Counting the levels of SiH¹⁴⁺ under −4.5 at R = 1

An electron in ℝ³ has H = −½Δ − 14/r_A − 1/r_B in atomic units, with A and B fixed 1 apart. How many states, not counting spin, lie below E = −4.5?

Intervals for energies are rounded outwards (lower ends down, upper ends up). The percentage comes from the printed numbers.

The united atom, of charge 15, has n < 5 there, or 1 + 4 + 9 + 16 = 30 states. The classical phase space holds 40.9. None of this is a proof.

With ξ = r_A+r_B, η = r_B−r_A and axial angular momentum ±m, 2r_Ar_B(H + 4.5) splits into
X = −∂(ξ²−1)∂ + m²/(ξ²−1) + 2.25(ξ²−1) − 15ξ and Y = −∂(1−η²)∂ + m²/(1−η²) + 2.25(1−η²) − 13η.
Its positive prefactor keeps the number of negative directions, so each pair of eigenvalues with αᵢ + βⱼ < 0 is one level under −4.5, whose united-atom name has l = j+m and n = i+l+1. On Laguerre and Legendre series X and Y are diagonal plus squares. Dropping all squares gives αᵢ ≥ 3(2i+m+1) − m²/4 − 35 and βⱼ ≥ l(l+1) − 13. Keeping the squares among the first N and L coefficients raises these floors, and setting the other coefficients to zero gives ceilings. That brackets the number of levels at each m:
N | L | m=0 | m=1 | m=2 | m=3 | m≥4 | states | time
0 | 0 | 0–38 | 0–28 | 0–17 | 0–11 | 0–7 | 0–164 | 1 ms
2 | 3 | 5–30 | 5–20 | 3–10 | 1–4 | 0–1 | 23–100 | 6 ms
3 | 5 | 9–22 | 6–12 | 4–5 | 1 | 0 | 31–58 | 7 ms
4 | 7 | 12–17 | 8–10 | 4 | 1 | 0 | 38–47 | 9 ms
5 | 9 | 13–15 | 8–9 | 4 | 1 | 0 | 39–43 | 10 ms
6 | 12 | 13–14 | 8 | 4 | 1 | 0 | 39–40 | 10 ms
8 | 16 | 13 | 8 | 4 | 1 | 0 | 39 | 20 ms

Here are the eigenvalues, each certified to a unit in its last place, and the last β with which each α has a negative sum. All of them grow with m, so the first empty m ends the list.
m = 0: α = −22.60, −15.77, −9.74, −1.27, 9.38, …; β = −7.73, 2.17, 9.66, 15.10, 22.21, 31.83, …. −22.60 pairs up to 22.21 (1sσ to 5gσ); −15.77 pairs up to 15.10 (2sσ to 5fσ); −9.74 pairs up to 9.66 (3sσ to 5dσ); −1.27 pairs up to −7.73 (4sσ).
m = 1: α = −22.38, −14.50, −6.46, 3.34, …; β = −2.04, 6.97, 14.33, 22.09, 31.80, …. −22.38 pairs up to 22.09 (2pπ to 5gπ); −14.50 pairs up to 14.33 (3pπ to 5fπ); −6.46 pairs up to −2.04 (4pπ).
m = 2: α = −21.81, −12.85, −3.34, …; β = 4.30, 13.13, 21.74, 31.70, …. −21.81 pairs up to 21.74 (3dδ to 5gδ); −12.85 pairs up to 4.30 (4dδ).
m = 3: α = −21.00, −11.00, …; β = 11.68, 21.20, …. −21.00 pairs up to 11.68 (4fφ).
m = 4: α = −20.0, …; β = 20.5, …. No sum is negative.
That makes exactly 13 + 2×(8 + 4 + 1) = 39 states.

Compared with the united atom, 5fσ, 5fπ, 5gσ, 5dσ, 5gπ and 5gδ have sunk below −4.5. As 39 > 30, merging the nuclei, which does bound the ground state from below, fails for excited ones. The last level in is 5gδ, in [−4.515, −4.514], and the first out is 5gφ, in [−4.465, −4.464]. Phase space was 4.9% too high.

At R = 2, X's last terms become 9(ξ²−1) − 30ξ, and Y's 9(1−η²) − 26η.
m = 0: α = −30.5, −22.8, −11.2, 3.6, 20.9, …; β = −17.3, −1.0, 12.6, 22.5, 28.9, 37.3, …. −30.5 pairs up to 28.9 (1sσ to 5gσ); −22.8 pairs up to 22.5 (2sσ to 5fσ); −11.2 pairs up to −1.0 (3sσ, 4pσ); 3.6 pairs up to −17.3 (4sσ).
m = 1: α = −28.7, −18.1, −4.7, 11.5, …; β = −8.4, 6.7, 18.9, 28.1, 37.2, …. −28.7 pairs up to 28.1 (2pπ to 5gπ); −18.1 pairs up to 6.7 (3pπ, 4dπ); −4.7 pairs up to −8.4 (4pπ).
m = 2: α = −26.1, −13.5, 1.6, …; β = 1.0, 15.0, 26.5, …. −26.1 pairs up to 15.0 (3dδ, 4fδ); −13.5 pairs up to 1.0 (4dδ).
m = 3: α = −23.2, −8.8, …; β = 11.0, 24.3, …. −23.2 pairs up to 11.0 (4fφ).
m = 4: α = −20.0, …; β = 21.7, …. No sum is negative.
That makes exactly 12 + 2×(7 + 3 + 1) = 34 states. From R = 1, the list loses 5gδ, 5fπ and 5dσ.

At R = 4, X's last terms become 36(ξ²−1) − 60ξ, and Y's 36(1−η²) − 52η.
m = 0: α = −52.889, −34.713, −11.764, 14.831, 44.535, …; β = −37.055, −8.484, 16.773, 37.987, 52.901, …. −52.889 pairs up to 37.987 (1sσ to 4fσ); −34.713 pairs up to 16.773 (2sσ to 4dσ); −11.764 pairs up to −8.484 (3sσ, 4pσ); 14.831 pairs up to −37.055 (4sσ).
m = 1: α = −45.2, −24.3, 0.6, 28.9, …; β = −21.9, 5.1, 28.5, 47.3, …. −45.2 pairs up to 28.5 (2pπ to 4fπ); −24.3 pairs up to 5.1 (3pπ, 4dπ); 0.6 pairs up to −21.9 (4pπ).
m = 2: α = −37.1, −13.8, 12.9, …; β = −6.5, 18.9, 40.5, …. −37.1 pairs up to 18.9 (3dδ, 4fδ); −13.8 pairs up to −6.5 (4dδ).
m = 3: α = −28.6, −3.4, …; β = 9.1, 33.0, …. −28.6 pairs up to 9.1 (4fφ).
m = 4: α = −20.0, …; β = 25.2, …. No sum is negative.
That makes exactly 10 + 2×(6 + 3 + 1) = 30 states. From R = 1, the list loses 5gδ, 5gπ, 5gσ, 5fπ, 5fσ and 5dσ.